Temple's inequality for a linear-plus-cubic potential in two dimensions

A particle in two dimensions has H = −∇² + V with V = 9r³ − r (ħ²/2m = 1). E₀ is its lowest energy with angular momentum ℓ = 2. Enclose E₀ from the mean and variance of H in simple states, with a proved bound on the next level.

Bounds are rounded outwards (lower ones down, upper ones up), and energy variances are rounded up. Gaps and percentages come from the rounded numbers as printed.

Writing ψ = r²e^(2iθ)f(r) makes f a radial function in 6 dimensions, with ∇²f = f″ + 5f′/r and weight r⁵.

Let E₁ be the next level in this sector. The harmonic potential V₀ = 16r² has levels eₙ = 4(4n + 6). Since
  V − V₀ + 35/4 = 9r³ − 16r² − r + 35/4 = 9r(r − 6/5)² + (28/5)(r − 5/4)² + r/25 ≥ 0
min–max gives E₁ ≥ 40 − 35/4 = 125/4.

If E₁ ≥ ρ, then (H − E₀)(H − ρ) ≥ 0, so a state of mean energy η < ρ and variance σ² gives Temple's bounds η − σ²/(ρ − η) ≤ E₀ ≤ η. Take ρ = 125/4.

For f = φ = r^(5/2) e^(−6r), (H + 36)f = (9r³ − r + 60/r − 65/(4r²))φ. Averaging over the normalized φ², ⟨rⁿ⁺¹⟩/⟨rⁿ⟩ = (n + 11)/12, so ⟨1/r⁴⟩ = 144/35, ⟨1/r³⟩ = 12/5, ⟨1/r²⟩ = 8/5, ⟨1/r⟩ = 6/5, ⟨r⟩ = 11/12, ⟨r²⟩ = 11/12, ⟨r³⟩ = 143/144, ⟨r⁴⟩ = 1001/864 and ⟨r⁶⟩ = 5005/2592. Then
  (f, (H + 36)f) = ⟨9r³ − r + 60/r − 65/(4r²)⟩ = 143/16 − 11/12 + 72 − 26 = 2593/48
  ‖(H + 36)f‖² = ⟨81r⁶ − 18r⁴ + 1081r² − 585r/2 − 120 + 65/(2r) + 3600/r² − 1950/r³ + 4225/(16r⁴)⟩ = 5005/32 − 1001/48 + 11891/12 − 2145/8 − 120 + 39 + 5760 − 4680 + 7605/7 = 659405/224
so η = −36 + 2593/48 = 865/48 and σ² = 659405/224 − (2593/48)² < 25.6. Thus E₀ ≥ 865/48 − 25.6/(125/4 − 865/48) > 16.08.

So 16.08 ≤ E₀ ≤ 18.03, a gap of 11% of the height above the bottom of the well (17.7). Numerically (uncertified) E₀ ≈ 17.542. On the same scale the lower bound misses it by 8.3%, and the upper by 2.8%. With the numerical E₁ ≈ 33.70 for ρ, this state would give about 16.388 (uncertified).